Exactly solvable pieces for the spin-1/2 Heisenberg model on the triangular kagome lattice, J = (1, 1)

Spins 1/2 sit on the infinite triangular kagome lattice (a kagome lattice with a small triangle set into each triangle). Its 2D cell has nine sites (A1 to A3, B1 to B6), and B5(0,−1) is B5 shifted by (0,−1) cells. Each cell's 18 bonds form two symmetry classes:
class 1, J₁ = 1: A1–B1, A1–B3, A1–B5(0,−1), A1–B6(0,−1), A2–B1, A2–B2, A2–B4, A2–B5, A3–B2, A3–B3, A3–B4(−1,0), A3–B6(−1,0) (making a connected net)
class 2, J₂ = 1: B1–B2, B1–B3, B2–B3, B4–B5, B4–B6, B5–B6 (making triangles)
H = Σ J Sᵢ·Sⱼ counts each bond once, with ħ = 1. Bound the ground-state energy per site, e.

Decimal bounds are rounded outwards (lower ones down, upper ones up). Gaps and percentages come from the printed numbers.

Let cₖ be the mean of ⟨S·S⟩ over class k. The classes have 4/3 and 2/3 bonds per site, so e = (4/3)c₁ + (2/3)c₂. An operator inequality on a small piece, averaged over its symmetry copies, constrains c₁ and c₂ in any state. Minimizing e under such constraints gives a lower bound. A piece's sites are numbered as listed, and a sum of spins shares its letter with its quantum number.

Single bonds allow −3/4 ≤ c₁, c₂ ≤ 1/4, so e ≥ −3/2, with the optimum c = (−3/4, −3/4).

Stars.
(a) On the four-arm star {A1, B1, B3, B5(0,−1), B6(0,−1)}, K = S₂+S₃+S₄+S₅ and T = S₁+K give S₁·K = (1/2)T(T+1) − (1/2)K(K+1) − 3/8, with minimum −3/2 at (K, T) = (2, 3/2) (next −1 at (1, 1/2), then 0 at (0, 1/2)). Its four bonds of class 1 give 4c₁ ≥ −3/2, which the last optimum's −3 violates.
(b) The four-arm star {B1, A1, A2, B2, B3} has the levels of (a). Its bonds 1–2, 1–3 (class 1) and 1–4, 1–5 (class 2) give 2c₁ + 2c₂ ≥ −3/2, which the last optimum's −3 violates.
By (a) and (b), e = (1/6)(4c₁) + (1/3)(2c₁ + 2c₂) ≥ −1/4 − 1/2 = −3/4, now at c = (−3/8, −3/8).

Simplices.
(c) On the triangle {A2, B1, B2}, T = S₁+S₂+S₃ gives S₁·S₂ + S₁·S₃ + S₂·S₃ = (1/2)T(T+1) − 9/8, with minimum −3/4 at T = 1/2 (next 3/4 at 3/2). Its bonds 1–2, 1–3 (class 1) and 2–3 (class 2) give 2c₁ + c₂ ≥ −3/4, which the last optimum's −9/8 violates.
By (c), e = (2/3)(2c₁ + c₂) ≥ −1/2, now at c = (−1/4, −1/4).

Complete multipartite pieces.
(d) On the square {A1, B2, B1, B3} (opposite corners first), K = S₁+S₂, L = S₃+S₄ and T = K+L give K·L = (1/2)T(T+1) − (1/2)L(L+1) − (1/2)K(K+1), with minimum −2 at (K, L, T) = (1, 1, 0) (next −1 at (1, 1, 1)). Its bonds 1–3, 1–4 (class 1) and 2–3, 2–4 (class 2) give 2c₁ + 2c₂ ≥ −2, which the last optimum's −1 satisfies.
They gain nothing, as c = (−1/4, −1/4) still satisfies the one inequality kept for these pieces.

Pieces with weighted inner bonds gain nothing, as c = (−1/4, −1/4) still satisfies all 20 inequalities kept for these pieces, which aren't listed here.

Trial states give upper bounds.
Point the spins in a plane, with A1 at 0°, A2 at 120°, A3 at 240°, B1 at 240°, B2 at 0°, B3 at 120°, B4 at 0°, B5 at 240°, B6 at 120° in every cell. Then c₁ = (1/4)cos 120° and c₂ = (1/4)cos 120°, so e ≤ −1/4 = −0.25.
Or isolate the two-arm star {B3, A1, A3}, the braced square {B4, B5, A2, B6} and the bond {B1, B2}, repeated in every cell. Rotation-averaged ground states make all other bonds vanish. On {B3, A1, A3}, K = S₂+S₃ and T = S₁+K give S₁·K = (1/2)T(T+1) − (1/2)K(K+1) − 3/8, with minimum −1 at (K, T) = (1, 1/2). On {B4, B5, A2, B6}, K = S₃+S₄ and T = S₁+S₂+K give S₁·S₂ + S₁·K + S₂·K = (1/2)T(T+1) − (1/2)K(K+1) − 3/4, with minimum −7/4 at (K, T) = (1, 0). So e ≤ (−1 − 7/4 − 3/4)/9 = −7/18 < −0.3888.

Each row keeps the pieces above it, except in the last column. Gaps run from the exact fractions above to the −7/18 of the product of pieces, relative to its magnitude.
pieces added | inequalities kept for these pieces (the strongest for each left side) | e ≥ | gap | e ≥ from these and single bonds
single bonds | 4 | −1.5000 | 286% | −1.5000
stars | 5 | −0.7500 | 93% | −0.7500
simplices | 2 | −0.5000 | 29% | −0.5000
complete multipartite pieces | 1 | −0.5000 | 29% | −1.1667
pieces with weighted inner bonds | 20 | −0.5000 | 29% | −0.5000
The last column also rests on:
  4c₁ + 2c₂ ≥ −3/2, from weights 1 (1–2, 1–3, 1–4, 1–5, 2–3, 4–5) on the bow tie {A1, B1, B3, B5(0,−1), B6(0,−1)}
  for complete multipartite pieces, e = (2/3)c₁ + (1/3)(2c₁ + 2c₂) ≥ −1/2 − 2/3 = −7/6
  for pieces with weighted inner bonds, e = (1/3)(4c₁ + 2c₂) ≥ −1/2
Of the inequalities kept in all rows together, 23 aren't printed above, as no bound in the table needs them.

So −0.5000 ≤ e ≤ −0.3888. With e ≤ −7/18, single bonds and the lettered inequalities force −0.375 ≤ c₁ ≤ 0.084; c₂ ≤ 0.167.

Varying J₂ alone also uses:
  3c₂ ≥ −3/4, from equal weights on the triangle {B1, B2, B3}
  8c₁ + 2c₂ ≥ −5/2, from weights 2 (1–2, 1–3, 1–4, 1–5) and 1 (2–3, 4–5) on the bow tie {A1, B1, B3, B5(0,−1), B6(0,−1)}
The bound is then a broken line:
J₂ | optimal c | e ≥
0 to 1/2 | (−3/8, 1/4) | −1/2 + (1/6)J₂
1/2 to 2 | (−1/4, −1/4) | −1/3 − (1/6)J₂